Free energy of the Blume–Capel model on the maple-leaf lattice with two types of bond

The infinite maple-leaf lattice has sites A to F in each cell (x,y). With a bare letter meaning cell 0, the bonds of type 1 are the translates of A–B, A–C, A–D, A–E(0,−1), B–C, B–D(−1,0), B–F(0,−1), C–E(−1,0), C–F, D–E, D–F and E–F; those of type 2 are the translates of A–F(0,−1), B–E(−1,0) and C–D. Each site has a spin σ = +1, 0 or −1. The Boltzmann weight has a factor (6/5)^(σᵢσⱼ) for each bond of type 1, (1/2)^(σᵢσⱼ) for each bond of type 2 and 5^(σᵢ²) for each site. Z sums these weights on a box of N sites with free boundaries. Bound p = lim (ln Z)/N, which is −βf per site.

Bounds are rounded outwards (lower ones down, upper ones up). Gaps and percentages come from the printed numbers.

Give the states +, 0, − independent probabilities (5/11, 1/11, 5/11) on every site. By Gibbs–Bogoliubov, p is at least any state's entropy plus its mean log weight, here 0.93477 + (10/11) ln 5, so p ≥ 2.3978.

Order the sites by y, then x, then letter, and write the weight as a product of one factor W per site, which depends on that site and on a few earlier ones, its shield. Summing over the last site turns its W into a number R(shield), and so on backwards, so each site multiplies Z by between min R and max R. Moving a positive factor from some sites in one W to their translates in another leaves p unchanged, and can make R more even. Each site is numbered 0, and its shield 1, 2, … is the first k of its list, but always includes those before the semicolon, with which it interacts.
A: F(0,−1), E(0,−1); E(−1,0), D(−1,0), F(1,−1), E(1,−1)
B: A, E(−1,0), D(−1,0), F(0,−1); F(1,−1), E(1,−1)
C: B, A, E(−1,0); F(1,−1), E(1,−1), F(−1,0)
D: C, A; F(1,−1), E(1,−1), F(2,−1), F(−1,0)
E: D; F(1,−1), C, E(1,−1), F(2,−1), F(−1,0)
F: E, D, C; F(−1,0), E(−1,0), F(2,−1)
Shield states are listed up to reversing all spins.

With nothing moved, only the sites that interact with site 0 matter.
A: W = (6/5)^(σ₀σ₂) · (1/2)^(σ₀σ₁) · 5^(σ₀²), so R(++) = 3 + 1 + 25/3 = 37/3, R(+0) = 5/2 + 1 + 10 = 27/2, R(+−) = 25/12 + 1 + 12 = 181/12, R(0+) = 6 + 1 + 25/6 = 67/6, R(00) = 2×5 + 1 = 11.
B: W = (6/5)^(σ₀σ₁ + σ₀σ₃ + σ₀σ₄) · (1/2)^(σ₀σ₂) · 5^(σ₀²). The 41 sums run from R(+00−) = 2×5.00 + 1 = 11.00 to R(+−++) = 17.28 + 1 + 1.45 = 19.73.
C: W = (6/5)^(σ₀σ₁ + σ₀σ₂ + σ₀σ₃) · 5^(σ₀²), so R(+++) = 8.64 + 1 + 2.89 = 12.53, R(++0) = R(+0+) = R(0++) = 7.20 + 1 + 3.47 = 11.67, R(+0−) = R(+−0) = R(0+−) = R(000) = 2×5.00 + 1 = 11.00, and otherwise R = 11.17.
D: W = (6/5)^(σ₀σ₂) · (1/2)^(σ₀σ₁) · 5^(σ₀²), so R(++) = 3 + 1 + 25/3 = 37/3, R(+0) = 5/2 + 1 + 10 = 27/2, R(+−) = 25/12 + 1 + 12 = 181/12, R(0+) = 6 + 1 + 25/6 = 67/6, R(00) = 2×5 + 1 = 11.
E: W = (6/5)^(σ₀σ₁) · 5^(σ₀²), so R(+) = 6 + 1 + 25/6 = 67/6, R(0) = 2×5 + 1 = 11.
F: W = (6/5)^(σ₀σ₁ + σ₀σ₂ + σ₀σ₃) · 5^(σ₀²), so R(+++) = 8.64 + 1 + 2.89 = 12.53, R(++0) = R(+0+) = R(0++) = 7.20 + 1 + 3.47 = 11.67, R(+0−) = R(+−0) = R(0+−) = R(000) = 2×5.00 + 1 = 11.00, and otherwise R = 11.17.
Hence, rounding outwards, 11 × 11.00 × 11.00 × 11 × 11 × 11.00 ≤ e^(6p) ≤ 181/12 × 19.73 × 12.54 × 181/12 × 67/6 × 12.54, and 2.397 ≤ p ≤ 2.647.

At k = 1, move factors from 1 of A to 0 of F; 1 of D to 0 of C; 1,2 of A to 0,1 of F; 2,3 of B to 0,1 of E; 1,3 of C to 0,2 of B; 1,2 of D to 0,2 of C and 2,3 of C to 1,2 of B.
A: W = (6/5)^(σ₀σ₂) · (1/2)^(σ₀σ₁) · 5^(σ₀²) · (9/11)^(σ₁²) · (10/9)^(σ₁σ₂), so R(++) = 30/11 + 10/11 + 250/33 = 370/33, R(+0) = 45/22 + 9/11 + 90/11 = 243/22, R(+−) = 135/88 + 81/110 + 486/55 = 4887/440, R(0+) = 6 + 1 + 25/6 = 67/6, R(00) = 2×5 + 1 = 11.
B: W = (6/5)^(σ₀σ₁ + σ₀σ₃ + σ₀σ₄) · (1/2)^(σ₀σ₂) · 5^(σ₀²) · (8/7)^(σ₂σ₃) · (33/32)^(σ₀σ₂) · (30/29)^(σ₁σ₂). The 41 sums run from R(+00−) = 2×5.00 + 1 = 11.00 to R(+−−+) = 12.86 + 1.10 + 2.37 = 16.33.
C: W = (6/5)^(σ₀σ₁ + σ₀σ₂ + σ₀σ₃) · 5^(σ₀²) · (11/9)^(σ₀²) · (32/33)^(σ₁σ₃) · (9/10)^(σ₀σ₂) · (29/30)^(σ₂σ₃), so R(+++) = 13.53, R(++0) = 13.64, R(++−) = 7.041 + 1.067 + 6.036 ≈ 14.14, R(+0+) = 13.62, R(+00) = R(00+) = 13.43, R(+0−) = 13.64, R(+−+) = 13.77, R(+−0) = 13.29, R(+−−) = 13.22, R(0++) = 7.656 + 0.967 + 4.558 ≈ 13.18, R(0+0) = 13.26, R(0+−) = 13.75, R(000) = 13.22.
D: W = (6/5)^(σ₀σ₂) · (1/2)^(σ₀σ₁) · 5^(σ₀²) · (9/11)^(σ₁²) · (10/9)^(σ₁σ₂), so R(++) = 30/11 + 10/11 + 250/33 = 370/33, R(+0) = 45/22 + 9/11 + 90/11 = 243/22, R(+−) = 135/88 + 81/110 + 486/55 = 4887/440, R(0+) = 6 + 1 + 25/6 = 67/6, R(00) = 2×5 + 1 = 11.
E: W = (6/5)^(σ₀σ₁) · 5^(σ₀²) · (7/8)^(σ₀σ₁), so R(+) = 21/4 + 1 + 100/21 = 925/84, R(0) = 2×5 + 1 = 11.
F: W = (6/5)^(σ₀σ₁ + σ₀σ₂ + σ₀σ₃) · 5^(σ₀²) · (11/9)^(σ₀²) · (9/10)^(σ₀σ₁), so R(+++) = 9.50 + 1 + 3.93 = 14.43, R(++0) = R(+0+) = 13.64, R(++−) = R(+00) = R(+−+) = 13.26, R(+0−) = R(+−0) = 13.29, R(+−−) = 13.73, R(0++) = 14.04, R(0+0) = R(00+) = 13.43, R(0+−) = R(000) = 2×6.11 + 1 = 13.22.
Hence, rounding outwards, 11 × 11.00 × 13.18 × 11 × 11 × 13.22 ≤ e^(6p) ≤ 370/33 × 16.34 × 14.15 × 370/33 × 925/84 × 14.44, and 2.458 ≤ p ≤ 2.558.

Next, arbitrary moved factors are optimized for each side separately, the lower one by a local search. The upper bound is then the Markov entropy decomposition, which replaces the entropy per site by that of a site given its shield. Gaps are relative to Δ = p − 2.1716, the gain over uniformly random states, which is 0.333 at the midpoint of the best bounds.
k | shield states | p ≥ | p ≤ | gap/Δ | time
1 | 81 | 2.493 | 2.517 | 7.2% | 0.3 s
2 | 84 | 2.494 | 2.515 | 6.3% | 0.3 s
3 | 111 | 2.5011 | 2.5085 | 2.2% | 0.3 s
4 | 246 | 2.50465 | 2.50514 | 0.15% | 0.4 s
5 | 732 | 2.504857 | 2.504933 | 0.023% | 1 s
6 | 2,190 | 2.504873 | 2.504916 | 0.013% | 10 s

The Bethe approximation, 2.5202, lies 4.6% of Δ above the best upper bound. At k = 4, the upper bound is 2.647 with nothing moved, 2.6295 with one-site factors, 2.50579 with pairs, 2.50528 with triples and 2.50514 with four-site factors, as with all factors.

The local distribution that attains the k = 6 upper bound has, uncertified, ⟨σᵢσⱼ⟩ = 0.074 on type 1, ⟨σᵢσⱼ⟩ = −0.479 on type 2 and ⟨σᵢ²⟩ = 0.926, against 0, 0 and 0.909 in the product state. With the weight 5^(σᵢ²) changed to w^(σᵢ²), the bounds on p are these.
w | product state ≥ | k = 4 ≥ | k = 4 ≤
2 | 1.609 | 1.69519 | 1.69560
3 | 1.945 | 2.04250 | 2.04295
4 | 2.197 | 2.30000 | 2.30047
5 | 2.397 | 2.50465 | 2.50514
6 | 2.564 | 2.67449 | 2.67498
8 | 2.833 | 2.94639 | 2.94688
15 | 3.433 | 3.55255 | 3.55305